A lower bound worked in full for HNCHCHO with C1–N at 2.1 Å, (4e, 4o)

The model geometry is planar Cs, with these bond lengths in Å: C1–N 1.26; C1–C2 1.49; C2–O 1.20; N–H1 1.02; C1–H2 1.09; C2–H3 1.11. Angles: N–C1–C2 126°, O–C2–C1 125°, H2–C1–C2 116°, H3–C2–C1 113°, H1–N–C1 115°. Dihedrals: N–C1–C2–O 180°, H1–N–C1–C2 0°. From there C1–N is set to 2.1 Å, the pieces moving rigidly. H is the Coulomb Hamiltonian of 4 electrons in the 4 natural orbitals of a ¹A′ CASSCF/cc-pVDZ solution, with 13 inner orbitals (12 a′, 1 a″) kept full.

Orbitals (Cs labels; main atomic weights):
1 (a′): σ(C1–N); N 2p 52%, C1 2p 35%
2 (a″): π(C1–N); N 2p 52%, C1 2p 43%
3 (a″): π*(C1–N); N 2p 48%, C1 2p 46%
4 (a′): σ*(C1–N); N 2p 46%, C1 2p 35%

With E_pq = Σ_σ a†_pσ a_qσ, and leaving out the constant energy of the nuclei and inner orbitals, H = Σ h_pq E_pq + ½ Σ (pq|rs)(E_pq E_rs − δ_qr E_ps). The integrals below, rounded to whole millihartrees (mEh), define this finite model, whose lower bounds say nothing about the continuum. Those not related to them by permutation symmetry are zero.
h₁₁ = −1752, h₂₂ = −1525, h₃₃ = −1470, h₄₄ = −1541, h₁₄ = 70, h₂₃ = −150
(11|11) = 498, (22|22) = 407, (33|33) = 427, (44|44) = 539, (11|22) = 408, (11|33) = 410, (11|44) = 508, (22|33) = 414, (22|44) = 427, (33|44) = 435
(12|12) = 23, (13|13) = 16, (14|14) = 187, (23|23) = 189, (24|24) = 22, (34|34) = 25
(11|14) = −18, (11|23) = 45, (12|13) = −2, (12|24) = 2, (12|34) = −23, (13|24) = −18, (13|34) = 3, (14|22) = −27, (14|23) = −153, (14|33) = −20, (14|44) = −19, (22|23) = 50, (23|33) = 40, (23|44) = 44, (24|34) = −2

Enclose its lowest singlet energy E by a trial state and a certificate short enough to check.

Energy bounds are rounded outwards (lower ones down, upper ones up), and floors on eigenvalues and the certificate's constant are rounded down. Gaps come from the printed energies.

The determinant Φ with occupations |2200⟩ has E₀ = 2h₁₁ + 2h₂₂ + (11|11) + (22|22) + 4(11|22) − 2(12|12) = −4063. These orthogonal functions have its spin:
E₃₂²Φ/2, with coupling to Φ (23|23) = 189, lies −2h₂₂ + 2h₃₃ − (22|22) + (33|33) − 4(11|22) + 4(11|33) + 2(12|12) − 2(13|13) = 152 above it
E₄₁²Φ/2, with coupling to Φ (14|14) = 187, lies −2h₁₁ + 2h₄₄ − (11|11) + (44|44) − 4(11|22) + 4(22|44) + 2(12|12) − 2(24|24) = 541 above it
E₃₁²E₄₂²Φ/4, with coupling to Φ 0
E₃₂E₄₁Φ, with squared norm 4 and coupling to Φ −2(13|24) + 4(14|23) = −576
On Φ and these, H − E₀ has the lower triangle [0; 189, 152; 187, 0, 541; 0, 187, 189, 697; −576, −566, −566, −576, 2840]. The coefficients 1, −0.56, −0.26, 0.22, 0.07 give E ≤ −4063 − 278.1328/1.4492 ≤ −4254.92. Full CI, which is numerically exact, gives E ≤ −4269.039, so the correlation energy E₀ − E is 206.039 mEh.

On 4 electrons, H is a sum over pairs of K = (h + h′)/3 + v, where h and h′ act on the pair's two electrons and v is their repulsion. A singlet has on average 3 singlet and 3 triplet pairs. Each costs at least K's lowest eigenvalue for its spin (the D condition). The normalized pair 11 has 2×(−1752)/3 + 498 = −670.0, and 12 has (−1752 − 1525)/3 + 408 ± 23. Here are K's blocks, as rounded lower triangles, each with a floor on its eigenvalues that was proved by exact elimination.
Singlet 11, 14, 22, 23, 33, 44: [−670.0; 7.5, −402.7; 23.0, 2.8, −609.7; −2.8, −41.0, 0, −395.3; 16.0, 4.2, 189.0, −14.1, −553.0; 187.0, 6.1, 22.0, −2.8, 25.0, −488.3] ≥ −789.2
Singlet 12, 13, 24, 34: [−661.3; −7.0, −648.0; −1.7, −176.0, −573.0; −171.0, 6.3, −8.0, −543.7] ≥ −793.4
Triplet 12, 13, 24, 34: [−707.3; −3.0, −680.0; 5.7, 130.0, −617.0; 135.0, −0.3, −4.0, −593.7] ≥ −799.3
Triplet 14, 23: [−776.7; −5.0, −773.3] ≥ −780.3
So E ≥ −3×793.4 − 3×799.3 = −4778.1, a gap of 247% of the correlation energy.

Holes give the Q condition. The full shell has the Fock elements F₁₁ = −1752 + 498 + 2×408 − 23 + 2×410 − 16 + 2×508 − 187 = 1172, F₂₂ = −1525 + 407 + 2×408 − 23 + 2×414 − 189 + 2×427 − 22 = 1146, F₃₃ = −1470 + 427 + 2×410 − 16 + 2×414 − 189 + 2×435 − 25 = 1245, F₄₄ = −1541 + 539 + 2×508 − 187 + 2×427 − 22 + 2×435 − 25 = 1504, F₁₄ = −66 and F₂₃ = 122, and the energy tr(h + F) = −1221. Its 4 holes have −F for h and the same repulsion, and form 3 singlet and 3 triplet pairs.
Singlet 11, 14, 22, 23, 33, 44: [−283.3; 5.7, −197.0; 23.0, 2.8, −357.0; −2.8, −41.0, 13.2, −194.0; 16.0, 4.2, 189.0, −0.9, −403.0; 187.0, 4.2, 22.0, −2.8, 25.0, −463.7] ≥ −583.7
Singlet 12, 13, 24, 34: [−341.7; 2.3, −379.7; −3.0, −176.0, −434.3; −171.0, 5.0, 1.3, −456.3] ≥ −586.5
Triplet 12, 13, 24, 34: [−387.7; 6.3, −411.7; 7.0, 130.0, −478.3; 135.0, 1.0, 5.3, −506.3] ≥ −594.8
Triplet 14, 23: [−571.0; −5.0, −572.0] ≥ −576.6
So E ≥ −1221 − 3×586.5 − 3×594.8 = −4764.9, a gap of 241%.

Subtracting squares first does better. Let γ_pq = ⟨E_pq⟩ and Γ_pq,rs = Σ_στ ⟨a†_pσ a†_qτ a_sτ a_rσ⟩ = Γ_qp,sr = Γ_rs,pq in a real state, so that ⟨H⟩ = Σ h_pq γ_pq + ½ Σ (pr|qs) Γ_pq,rs. ‖B‖² is ⟨B†B⟩ summed over any spin components, and P†_pq = a†_p↑a†_q↓ + a†_q↑a†_p↓ (one term if p = q).
s₁ = ‖E₁₄ − 0.6E₂₃ − 0.53E₃₂ + 0.39E₄₁‖² = 0.1521γ₁₁ + 0.2809γ₂₂ + 0.36γ₃₃ + γ₄₄ + 1.1521Γ₁₄,₄₁ + 0.6409Γ₂₃,₃₂ + 0.78Γ₁₁,₄₄ − 1.528Γ₁₂,₄₃ − 1.6134Γ₁₃,₄₂ + 0.636Γ₂₂,₃₃
s₂ = ‖E₁₂ − 0.53E₄₃ + 0.16E₄₂ − 0.06E₁₃‖² = 1.0256γ₂₂ + 0.2845γ₃₃ − 0.2896γ₂₃ + Γ₁₂,₂₁ + 0.0036Γ₁₃,₃₁ + 0.0256Γ₂₄,₄₂ + 0.2809Γ₃₄,₄₃ + 0.32Γ₁₂,₂₄ − 0.12Γ₁₂,₃₁ − 0.0192Γ₁₂,₃₄ − 1.06Γ₁₃,₂₄ + 0.0636Γ₁₃,₃₄ − 0.1696Γ₂₄,₄₃
s₃ = ‖P†₁₁ + 0.59P†₂₂ + 0.38P†₄₄ + 0.27P†₃₃‖² = 1.5654 − γ₁₁ − 0.3481γ₂₂ − 0.0729γ₃₃ − 0.1444γ₄₄ + 0.5Γ₁₁,₁₁ + 0.17405Γ₂₂,₂₂ + 0.03645Γ₃₃,₃₃ + 0.0722Γ₄₄,₄₄ + 0.59Γ₁₁,₂₂ + 0.27Γ₁₁,₃₃ + 0.38Γ₁₁,₄₄ + 0.1593Γ₂₂,₃₃ + 0.2242Γ₂₂,₄₄ + 0.1026Γ₃₃,₄₄
s₄ = ‖P†₁₄ + 0.73P†₁₁‖² = 2.5329 − 1.5329γ₁₁ − γ₄₄ − 1.46γ₁₄ + 0.26645Γ₁₁,₁₁ + Γ₁₄,₁₄ + Γ₁₄,₄₁ + 1.46Γ₁₁,₁₄
s₅ = ‖E₁₃ − 0.22E₄₂ − 0.11E₄₃ + 0.04E₁₂‖² = 0.05γ₂₂ + 1.0121γ₃₃ + 0.1284γ₂₃ + 0.0016Γ₁₂,₂₁ + Γ₁₃,₃₁ + 0.0484Γ₂₄,₄₂ + 0.0121Γ₃₄,₄₃ − 0.0176Γ₁₂,₂₄ + 0.08Γ₁₂,₃₁ − 0.44Γ₁₂,₃₄ − 0.0088Γ₁₃,₂₄ − 0.22Γ₁₃,₃₄ + 0.0484Γ₂₄,₄₃
s₆ = ‖P†₂₂ + 0.41P†₃₃ + 0.15P†₂₃‖² = 1.2131 − 1.0225γ₂₂ − 0.1906γ₃₃ − 0.423γ₂₃ + 0.5Γ₂₂,₂₂ + 0.0225Γ₂₃,₂₃ + 0.0225Γ₂₃,₃₂ + 0.08405Γ₃₃,₃₃ + 0.3Γ₂₂,₂₃ + 0.41Γ₂₂,₃₃ + 0.123Γ₂₃,₃₃
s₇ = ‖E₂₃ + 0.71E₁₄ + 0.25E₃₂ + 0.08E₄₁‖² = 0.0064γ₁₁ + 0.0625γ₂₂ + γ₃₃ + 0.5041γ₄₄ + 0.5105Γ₁₄,₄₁ + 1.0625Γ₂₃,₃₂ + 0.1136Γ₁₁,₄₄ + 0.515Γ₁₂,₄₃ + 1.46Γ₁₃,₄₂ + 0.5Γ₂₂,₃₃

In ⟨H⟩ − 186.6s₁ − 27s₂ − 29s₃ − 5s₄ − 22s₅ − 42.5s₆ − 8.2s₇, these coefficients change:
constant: −1.5654×29 − 2.5329×5 − 1.2131×42.5 ≥ −109.62
γ₁₁: −1752 − 0.1521×186.6 + 29 + 1.5329×5 − 0.0064×8.2 ≈ −1743.77
γ₂₂: −1525 − 0.2809×186.6 − 1.0256×27 + 0.3481×29 − 0.05×22 + 1.0225×42.5 − 0.0625×8.2 ≈ −1553.17
γ₃₃: −1470 − 0.36×186.6 − 0.2845×27 + 0.0729×29 − 1.0121×22 + 0.1906×42.5 − 8.2 ≈ −1565.11
γ₄₄: −1541 − 186.6 + 0.1444×29 + 5 − 0.5041×8.2 ≈ −1722.55
γ₁₄: 140 + 1.46×5 = 147.3
γ₂₃: −300 + 0.2896×27 − 0.1284×22 + 0.423×42.5 ≈ −277.03
Γ₁₁,₁₁: 249 − 0.5×29 − 0.26645×5 ≈ 233.17
Γ₁₂,₂₁: 23 − 27 − 0.0016×22 ≈ −4.04
Γ₁₃,₃₁: 16 − 0.0036×27 − 22 ≈ −6.1
Γ₁₄,₁₄: 508 − 5 = 503
Γ₁₄,₄₁: 187 − 1.1521×186.6 − 5 − 0.5105×8.2 ≈ −37.17
Γ₂₂,₂₂: 203.5 − 0.17405×29 − 0.5×42.5 ≈ 177.2
Γ₂₃,₂₃: 414 − 0.0225×42.5 ≈ 413.04
Γ₂₃,₃₂: 189 − 0.6409×186.6 − 0.0225×42.5 − 1.0625×8.2 ≈ 59.74
Γ₂₄,₄₂: 22 − 0.0256×27 − 0.0484×22 ≈ 20.24
Γ₃₃,₃₃: 213.5 − 0.03645×29 − 0.08405×42.5 ≈ 208.87
Γ₃₄,₄₃: 25 − 0.2809×27 − 0.0121×22 ≈ 17.15
Γ₄₄,₄₄: 269.5 − 0.0722×29 ≈ 267.41
Γ₁₁,₁₄: −36 − 1.46×5 = −43.3
Γ₁₁,₂₂: 23 − 0.59×29 = 5.89
Γ₁₁,₃₃: 16 − 0.27×29 = 8.17
Γ₁₁,₄₄: 187 − 0.78×186.6 − 0.38×29 − 0.1136×8.2 ≈ 29.5
Γ₁₂,₂₄: 4 − 0.32×27 + 0.0176×22 ≈ −4.25
Γ₁₂,₃₁: −4 + 0.12×27 − 0.08×22 = −2.52
Γ₁₂,₃₄: −36 + 0.0192×27 + 0.44×22 ≈ −25.8
Γ₁₂,₄₃: −306 + 1.528×186.6 − 0.515×8.2 ≈ −25.1
Γ₁₃,₂₄: −46 + 1.06×27 + 0.0088×22 ≈ −17.19
Γ₁₃,₃₄: 6 − 0.0636×27 + 0.22×22 ≈ 9.12
Γ₁₃,₄₂: −306 + 1.6134×186.6 − 1.46×8.2 ≈ −16.91
Γ₂₂,₂₃: 100 − 0.3×42.5 = 87.25
Γ₂₂,₃₃: 189 − 0.636×186.6 − 0.1593×29 − 0.41×42.5 − 0.5×8.2 ≈ 44.18
Γ₂₂,₄₄: 22 − 0.2242×29 ≈ 15.5
Γ₂₃,₃₃: 80 − 0.123×42.5 ≈ 74.77
Γ₂₄,₄₃: −4 + 0.1696×27 − 0.0484×22 ≈ −0.49
Γ₃₃,₄₄: 25 − 0.1026×29 ≈ 22.02
Sharing each, unrounded, among its equal moments gives new integrals, and a new K.
Singlet 11, 14, 22, 23, 33, 44: [−696.18; 4.10, −689.61; 5.89, 2.83, −681.04; −2.83, −41.00, −3.60, −566.64; 8.17, 4.24, 44.18, −12.42, −625.66; 29.50, 7.85, 15.50, −2.83, 22.02, −613.55] ≥ −705.97
Singlet 12, 13, 24, 34: [−695.01; −2.43, −699.06; −4.58, −17.05, −644.66; −25.45, 9.11, −2.41, −643.74] ≥ −705.98
Triplet 12, 13, 24, 34: [−686.94; 0.09, −686.86; 0.32, −0.14, −685.15; −0.35, 0.01, −1.93, −678.03] ≥ −687.07
Triplet 14, 23: [−615.27; −5.00, −686.12] ≥ −686.48
So E ≥ −109.62 − 3×705.98 − 3×687.07 = −4288.77, a gap of 9.6%, and with the short trial state −4288.77 ≤ E ≤ −4254.92.

What each square buys, with the weights optimized afresh each time:
square | E ≥ with those up to it | E ≥ with all but it
s₁ | −4344.4 | −4744
s₂ | −4328.3 | −4332.9
s₃ | −4311.2 | −4311.4
s₄ | −4306.5 | −4293.9
s₅ | −4303.7 | −4304.8
s₆ | −4295.2 | −4303.7
s₇ | −4288.6 | −4295.2

A semidefinite program over all squares of aa, a†a† and a†a (DQG) certifies −4274.33 (a gap of 2.6%, in 0.02 s). Adding T1 and T2′, the sums of two squares of cubic operators whose three-electron terms cancel, gives −4269.904 (a gap of 0.42%, in 0.05 s).